Ground-state energy in 11 dimensions of matter with the Gaussian core exp(−5r²)

Identical classical particles lie in 11 dimensions at mean density 1, with the pair energy v(r) = exp(−5r²). Bound e₀, the infimum of the energy per particle e over all periodic configurations, with any cell and any number of particles in it.

Bounds are rounded outwards (lower ones down, upper ones up). Gaps come from the printed bounds.

Write v = s + w with s ≥ 0 and ŵ ≥ 0. This Gaussian has v̂(0) = (π/5)^(11/2) = 0.07762, less than v(0) = 1, so take s = v and w = 0. Poisson summation gives
e = b + ½ Σ n s(r) + ½ Σ m ŵ(k),
where n is the mean number of partners at distance r, m ≥ 0 is the Bragg intensity at |k| > 0 (1 for each reciprocal vector of a lattice), and transforms use exp(−2πik·x). Both sums are nonnegative, as in Onsager's argument, so e₀ ≥ b = [ŵ(0) − w(0)]/2 = 0.

The lowest six of 10 crystals, with the nonzero sum taken over all shells and its tail bounded:
crystal | first two r (n) | ½ Σ n s | first two k (m) | e, at most
A₁₁⁺⁴ | 1.433 (132), 1.52 (440) | 0.004521 | 1.396 (132), 1.612 (990) | 0.00453
A₁₁⁺³ | 1.396 (132), 1.612 (990) | 0.00502 | 1.433 (132), 1.52 (440) | 0.00502
D₁₁⁺ | 1.414 (220), 1.658 (1024) | 0.00555 | 1.414 (220), 1.658 (1024) | 0.00555
A₁₁⁺⁶ | 1.357 (132), 1.487 (132) | 0.0078902 | 1.345 (132), 1.648 (924) | 0.00790
A₁₁⁺² | 1.345 (132), 1.648 (924) | 0.008361 | 1.357 (132), 1.487 (132) | 0.00837
D₁₁ | 1.328 (220), 1.878 (5302) | 0.01638 | 1.065 (22), 1.506 (220) | 0.01638

The sums can't both be small. For any radial Schwartz function g, Σ n g(r) − Σ m ĝ(k) = ĝ(0) − g(0), so g ≤ s and ĝ ≥ −ŵ give Cohn and Kumar's bound e₀ ≥ b + [ĝ(0) − g(0)]/2. One shell, the same in r and k, satisfies this identity for every cubic in x = πr² times e⁻ˣ if 8x² − 90x + 195 = 0 and n = m = eˣ/((4/11)x − 1). The larger root is x = 8.320, so r = 1.6274 and n = 2028. A cubic can thus gain at most (2028/2)(1.774×10⁻⁶ + 0), which rounds up to 0.00180. With x = πr² and y = πk², the transform takes x, x², x³ times e⁻ˣ to 5.5 − y, 35.75 − 13y + y², 268.125 − 146.25y + 22.5y² − y³ times e⁻ʸ. So
g = (0.00559 + 0.000318x + 0.000616x² − (7.6×10⁻⁵)x³) e⁻ˣ has
ĝ = (0.0089835 + 0.002789y − 0.001094y² + (7.6×10⁻⁵)y³) e⁻ʸ.
Interval arithmetic proves both inequalities for this pair, which gains 0.00169675: e₀ ≥ 0.0016.

Optimized polynomials, verified in the same way. Gaps are relative to the upper bound. The shells (uncertified) are the first with a weight over 0.001 in the relaxed optimum, the cheapest n, m ≥ 0 that obey Poisson's formula to that degree. No configuration need have them.
degree | r (n) | k (m) | lower bound | gap | seconds
3 | 1.627 (2028) | 1.627 (2028) | 0.00179 | 60% | 0.05
7 | 1.567 (1186), 2.191 (3.42×10⁴) | 1.567 (1186), 2.191 (3.42×10⁴) | 0.00276 | 39% | 0.06
11 | 1.553 (1038), 2.12 (2.03×10⁴) | 1.553 (1038), 2.119 (2.03×10⁴) | 0.00303 | 33% | 0.07
19 | 1.548 (991), 2.093 (1.65×10⁴) | 1.548 (991), 2.093 (1.65×10⁴) | 0.00312 | 31% | 0.1
31 | 1.547 (986), 2.089 (1.60×10⁴) | 1.547 (986), 2.089 (1.60×10⁴) | 0.00313 | 31% | 0.2
So 0.00313 ≤ e₀ ≤ 0.00453.

On the A₁₁⁺⁴ crystal, the slack n (s − g)/2 or m (ŵ + ĝ)/2 of the last g is shared as 35.7% at r = 1.433, 2.8% at r = 1.52, 20.2% at r = 1.755, 27.5% at k = 1.396, 6.4% at k = 1.612, 3.1% at k = 1.974 and 4.3% farther out.